Closed-form bounds for a benzenoid C₃₄H₂₀ hydrocarbon of eight rings in the Hubbard model

The molecule is C₃₄H₂₀, with the SMILES c1ccc2cc3c(ccc4c5ccccc5c5c(ccc6ccc7ccccc7c65)c34)cc2c1. Its 34 carbons, numbered in that order, have one π orbital each, and the 41 bonds are 1–2–…–30, 32–33–34, 1–34, 4–33, 6–31, 7–32, 10–31, 11–16, 17–30, 18–31, 21–30 and 24–29. The Hamiltonian is H = −t Σ hᵢⱼ + U Σ nᵢ↑nᵢ↓, where hᵢⱼ = Σσ (c†ᵢσ cⱼσ + h.c.) hops along a bond. Here t = 1 and U = 8, so energies are in units of t.

We bracket E₀, the lowest energy of this finite lattice model with 34 π electrons, from the bond graph and its spectrum. Working figures are rounded, while bounds come from interval arithmetic.

Bounds are rounded outwards (lower ones down, upper ones up), and working figures to the nearest. Gaps and percentages come from the printed bounds.

The graph is bipartite, with the 17 atoms 1, 3, 5, 7, 9, 11, 13, 15, 17, 19, 21, 23, 25, 27, 29, 31 and 33 on one sublattice and 17 on the other, so by Lieb's theorem the ground state has spin 0. Its adjacency matrix A has no zero eigenvalues, and the eigenvalues are ±x, where y = x² solves y¹⁷ − 41y¹⁶ + 758y¹⁵ − … − 2401 = 0. So x = 2.62659, 2.41679, 2.26639, 1.98094, 1.94735, 1.63080, 1.52510, 1.43660, 1.33540, 1.25327, 1.16096, 1.08823, 0.91707, 0.82506, 0.66310, 0.59980 and 0.38834. Dropping the repulsion gives E₀ ≥ −2Σx ≥ −48.124.

Langer and Mattis's bound splits H − 68 by spin, into two copies of Tσ + 2Σsᵢ(nᵢσ − ½), where Tσ is one spin's hopping and sᵢ = 2nᵢ,−σ − 1 = ±1 is conserved. With s the diagonal matrix of those signs, each is at least −½tr√(A² + 4 − 2(As + sA)). Changing sign on one sublattice reverses only the last term, so by concavity it can be dropped:
E₀ ≥ 68 − tr√(A² + 4) ≈ 68 − 2(3.3014 + 3.1370 + 3.0227 + 2.8150 + 2.7914 + 2.5806 + 2.5151 + 2.4625 + 2.4048 + 2.3602 + 2.3125 + 2.2769 + 2.2002 + 2.1635 + 2.1071 + 2.0880 + 2.0374) = −17.1526, and the certified bound is E₀ ≥ −17.153.

Counting closed walks avoids the eigenvalues. From tr A² = 82, Jensen's inequality gives E₀ ≥ 68 − 34√(41/17 + 4) ≥ −18.093. The graph has 41 bonds, 62 two-bond paths, 96 three-bond paths, 14 three-armed stars and eight 6-cycles, so tr A⁴ = 2×41 + 4×62 = 330 and tr A⁶ = 2×41 + 12×62 + 6×96 + 12×14 + 12×8 = 1666. The Gauss rule with these moments of y = x² has nodes at the roots of 281y² − 1849y + 1732, 1.1312 and 5.4489, with weights 23.9160 and 10.0840. It can only overestimate √(y + 4), whose fourth derivative is negative, so E₀ ≥ −17.173, which recovers 98% of the 0.940 that Jensen lost.

For upper bounds, let the two spins fill the negative levels of −A with opposite staggered potentials ±Δ. At Δ = 3.7, with ω = √(x² + Δ²), each eigenvalue ±x contributes −x²/ω to the hopping energy and Δ/ω to the total staggered moment.

x | eigenvalues | ω | x²/ω | Δ/ω
2.62659 | 2 | 4.53751 | 1.52043 | 0.81543
2.41679 | 2 | 4.41937 | 1.32165 | 0.83722
2.26639 | 2 | 4.33895 | 1.18382 | 0.85274
1.98094 | 2 | 4.19692 | 0.93500 | 0.88160
1.94735 | 2 | 4.18117 | 0.90696 | 0.88492
1.63080 | 2 | 4.04345 | 0.65773 | 0.91506
1.52510 | 2 | 4.00199 | 0.58119 | 0.92454
1.43660 | 2 | 3.96911 | 0.51997 | 0.93220
1.33540 | 2 | 3.93361 | 0.45335 | 0.94061
1.25327 | 2 | 3.90649 | 0.40207 | 0.94714
1.16096 | 2 | 3.87786 | 0.34757 | 0.95413
1.08823 | 2 | 3.85671 | 0.30706 | 0.95937
0.91707 | 2 | 3.81196 | 0.22063 | 0.97063
0.82506 | 2 | 3.79087 | 0.17957 | 0.97603
0.66310 | 2 | 3.75895 | 0.11697 | 0.98432
0.59980 | 2 | 3.74830 | 0.09598 | 0.98711
0.38834 | 2 | 3.72032 | 0.04054 | 0.99454

The hopping energy is −19.58098, and the moment per atom is m = 0.926917. Each atom's double occupancy is (1 − mᵢ²)/4, and uneven moments only lower the total, so this spin-density wave's repulsion is at most 68(1 − m²) ≈ 9.57609, and E₀ ≤ −10.004. A self-consistent unrestricted determinant reaches −10.017, with |n↑ − n↓| = 0.94 (1, 2, 3, 5, 8, 9, 12, 13, 14, 15, 19, 20, 22, 23, 25, 26, 27, 28, 32, 34) and 0.91 (4, 6, 7, 10, 11, 16, 17, 18, 21, 24, 29, 30, 31, 33) on the atoms in brackets.

A product of singlets puts the six-electron ground state on the hexagons {1, 2, 3, 4, 33, 34}, {6, 7, 8, 9, 10, 31}, {11, 12, 13, 14, 15, 16}, {17, 18, 19, 20, 21, 30} and {24, 25, 26, 27, 28, 29} (at most −2.0481 each) and the two-electron one on 22–23 (4 − √20 = −0.4721), and leaves one electron on each of atoms 5 and 32. The other 10 bonds average to zero, so E₀ ≤ −10.712.

With the product of singlets, −17.153 ≤ E₀ ≤ −10.712, a gap of 60% of that state's binding energy from separate atoms. The ground state is also a trial state at any other U′, with energy E₀ + (U′ − 8)D, where D = Σ⟨nᵢ↑nᵢ↓⟩. Langer and Mattis's bound is −28.093 at U′ = 3.5 and −6.526 at U′ = 24.5, so (−6.526 + 10.712)/16.5 ≤ D ≤ (−10.712 + 28.093)/4.5. The mean double occupancy D/34 therefore lies between 0.007 and 0.114.